A rank-one comparison for the transverse-field Ising model on a graph of six sites and seven bonds

Each site has a spin ½ with Pauli matrices X, Y, Z, and a string is a product of these. Enclose the lowest eigenvalue E₀ of
  (a) H = −2Z₁Z₂ − Z₁Z₃ − Z₂Z₃ − 2Z₂Z₄ − Z₃Z₅ − 2Z₄Z₅ − 2Z₄Z₆ − 4X₁ − 4X₂ − 4X₃ − 5X₄ − 4X₅ − 4X₆
  (b) H = 2Z₁Z₂ + 2Z₁Z₃ + 2Z₂Z₃ + Z₂Z₄ + 2Z₃Z₅ + 2Z₄Z₅ + 2Z₄Z₆ − 5X₁ − 4X₂ − 5X₃ − 4X₄ − 5X₅ − 4X₆
  (c) H = −2Z₁Z₂ − Z₁Z₃ − Z₂Z₃ − Z₂Z₄ − Z₃Z₅ − Z₄Z₅ − 2Z₄Z₆ − 4X₁ − 4X₂ − 5X₃ − 5X₄ − 5X₅ − 5X₆

Bounds, including intermediate ones, are rounded outwards (lower ones down, upper ones up). Percentages come from the rounded numbers as printed.

(a) Write H = T + V, with T the field. Flipping all spins changes neither. In the Z basis and in binary order from all up, with the first spin kept up, V = −11, −7, −5, −1, 1, −3, −1, −5, −5, −1, −3, 1, 7, 3, 1, −3, −1, 3, 5, 9, 3, −1, 1, −3, 1, 5, 3, 7, 5, 1, −1, −5. Adding the two minima gives E₀ ≥ −25 − 11 = −36.

By Perron–Frobenius the ground state is even under that flip, and an even excitation of T's ground state φ reverses at least two X's. In the even sector, T's lowest level is −25 and its next is Δ = 2(4 + 4) = 16 higher, so there T ≥ −9 − 16|φ⟩⟨φ|. With D = V + 17.37, this gives H + 26.37 ≥ D − Δ|φ⟩⟨φ|. As D is positive, the right side is nonnegative just when ⟨φ|D⁻¹|φ⟩ ≤ 1/Δ, and φ weights all configurations equally. Counting equal values of V together, 32⟨φ|D⁻¹|φ⟩ is
  1/6.37 + 1/10.37 + 4/12.37 + 4/14.37 + 6/16.37 + 6/18.37 + 4/20.37 + 3/22.37 + 2/24.37 + 1/26.37 ≤ 1.9988 ≤ 32/16,
which proves E₀ ≥ −26.37.

For an upper bound, start from the state with X₁ = X₂ = X₃ = X₄ = X₅ = X₆ = 1. With c = cos θ and s = sin θ, U = exp(iθG/2) has U†PU = cP + i·sPG if P anticommutes with G. Apply U in turn for
  G = Y₁Z₂, c₁ = 24/25, s₁ = 7/25
  G = Z₂Y₄, c₂ = 24/25, s₂ = 7/25
  G = Z₄Y₆, c₃ = 24/25, s₃ = 7/25
  G = Z₄Y₅, c₄ = 24/25, s₄ = 7/25
Only products of the fixed strings have nonzero means in the starting state, so ⟨Z₁Z₂⟩ = s₁ = 7/25, ⟨Z₁Z₃⟩ = ⟨Z₂Z₃⟩ = ⟨Z₃Z₅⟩ = 0, ⟨Z₂Z₄⟩ = s₂ = 7/25, ⟨Z₄Z₅⟩ = s₄ = 7/25, ⟨Z₄Z₆⟩ = s₃ = 7/25, ⟨X₁⟩ = c₁ = 24/25, ⟨X₂⟩ = c₁c₂ = 576/625, ⟨X₃⟩ = 1, ⟨X₄⟩ = c₂c₃c₄ = 13824/15625, ⟨X₅⟩ = c₄ = 24/25, ⟨X₆⟩ = c₃ = 24/25. This gives ⟨H⟩ = −2·(7/25) − 2·(7/25) − 2·(7/25) − 2·(7/25) − 4·(24/25) − 4·(576/625) − 4 − 5·(13824/15625) − 4·(24/25) − 4·(24/25) ≤ −25.8700.

Hence −26.37 ≤ E₀ ≤ −25.8700, a gap of 57% of the trial energy's depth below the lowest level of the field alone (at −25). Numerically (uncertified) E₀ ≈ −26.1981, so the upper bound has 66% of the slack.

(b) Now V = 13, 9, 5, 1, 3, 7, 3, 7, 1, −3, 1, −3, −9, −5, −1, 3, 3, −1, −5, −9, −3, 1, −3, 1, −1, −5, −1, −5, −7, −3, 1, 5. Adding the two minima gives E₀ ≥ −27 − 9 = −36.

In the even sector, T's lowest level is −27 and its next is Δ = 2(4 + 4) = 16 higher, so there T ≥ −11 − 16|φ⟩⟨φ|. With D = V + 17.49, this gives H + 28.49 ≥ D − Δ|φ⟩⟨φ|. Then 32⟨φ|D⁻¹|φ⟩ is
  2/8.49 + 1/10.49 + 4/12.49 + 5/14.49 + 4/16.49 + 6/18.49 + 4/20.49 + 2/22.49 + 2/24.49 + 1/26.49 + 1/30.49 ≤ 1.9997 ≤ 32/16,
which proves E₀ ≥ −28.49.

For an upper bound, take these blocks side by side (unnormalized, with Z = 1 on ↑):
  2|↑↑↑⟩ + 3|↑↑↓⟩ + 3|↑↓↑⟩ + 3|↑↓↓⟩ + 3|↓↑↑⟩ + 3|↓↑↓⟩ + 3|↓↓↑⟩ + 2|↓↓↓⟩ on sites 1, 2 and 3, with ⟨X₁⟩ = ⟨X₂⟩ = ⟨X₃⟩ = 30/31, ⟨Z₂⟩ = ⟨Z₃⟩ = 0, ⟨Z₁Z₂⟩ = ⟨Z₁Z₃⟩ = ⟨Z₂Z₃⟩ = −5/31
  3|↑↑↑⟩ + 4|↑↑↓⟩ + 4|↑↓↑⟩ + 5|↑↓↓⟩ + 5|↓↑↑⟩ + 4|↓↑↓⟩ + 4|↓↓↑⟩ + 3|↓↓↓⟩ on sites 4, 5 and 6, with ⟨X₄⟩ = 31/33, ⟨Z₄⟩ = ⟨Z₅⟩ = 0, ⟨X₅⟩ = ⟨X₆⟩ = 32/33, ⟨Z₄Z₅⟩ = ⟨Z₄Z₆⟩ = −8/33
A term's mean is the product of its parts' means in the blocks. This gives ⟨H⟩ = 2·(−5/31) + 2·(−5/31) + 2·(−5/31) + 2·(−8/33) + 2·(−8/33) − 5·(30/31) − 4·(30/31) − 5·(30/31) − 4·(31/33) − 5·(32/33) − 4·(32/33) = −9538/341 ≤ −27.9706.

Hence −28.49 ≤ E₀ ≤ −27.9706, a gap of 54% of the trial energy's depth below the lowest level of the field alone (at −27). Numerically E₀ ≈ −28.2865, so the upper bound has 61% of the slack.

(c) Now V = −9, −5, −5, −1, −1, −5, −1, −5, −3, 1, −3, 1, 5, 1, 1, −3, −1, 3, 3, 7, 3, −1, 3, −1, 1, 5, 1, 5, 5, 1, 1, −3. Adding the two minima gives E₀ ≥ −28 − 9 = −37.

In the even sector, T's lowest level is −28 and its next is Δ = 2(4 + 4) = 16 higher, so there T ≥ −12 − 16|φ⟩⟨φ|. With D = V + 16.91, this gives H + 28.91 ≥ D − Δ|φ⟩⟨φ|. Then 32⟨φ|D⁻¹|φ⟩ is
  1/7.91 + 4/11.91 + 4/13.91 + 6/15.91 + 8/17.91 + 4/19.91 + 4/21.91 + 1/23.91 ≤ 1.9990 ≤ 32/16,
which proves E₀ ≥ −28.91.

For an upper bound, take these blocks side by side:
  4|↑↑↑⟩ + 3|↑↑↓⟩ + 3|↑↓↑⟩ + 3|↑↓↓⟩ + 3|↓↑↑⟩ + 3|↓↑↓⟩ + 3|↓↓↑⟩ + 4|↓↓↓⟩ on sites 1, 2 and 3, with ⟨X₁⟩ = ⟨X₂⟩ = ⟨X₃⟩ = 42/43, ⟨Z₂⟩ = ⟨Z₃⟩ = 0, ⟨Z₁Z₂⟩ = ⟨Z₁Z₃⟩ = ⟨Z₂Z₃⟩ = 7/43
  7|↑↑↑⟩ + 6|↑↑↓⟩ + 6|↑↓↑⟩ + 5|↑↓↓⟩ + 5|↓↑↑⟩ + 6|↓↑↓⟩ + 6|↓↓↑⟩ + 7|↓↓↓⟩ on sites 4, 5 and 6, with ⟨X₄⟩ = 71/73, ⟨Z₄⟩ = ⟨Z₅⟩ = 0, ⟨X₅⟩ = ⟨X₆⟩ = 72/73, ⟨Z₄Z₅⟩ = ⟨Z₄Z₆⟩ = 12/73
This gives ⟨H⟩ = −2·(7/43) − 7/43 − 7/43 − 12/73 − 2·(12/73) − 4·(42/43) − 4·(42/43) − 5·(42/43) − 5·(71/73) − 5·(72/73) − 5·(72/73) ≤ −28.5680.

Hence −28.91 ≤ E₀ ≤ −28.5680, a gap of 60% of the trial energy's depth below the lowest level of the field alone (at −28). Numerically E₀ ≈ −28.7622, so the upper bound has 57% of the slack.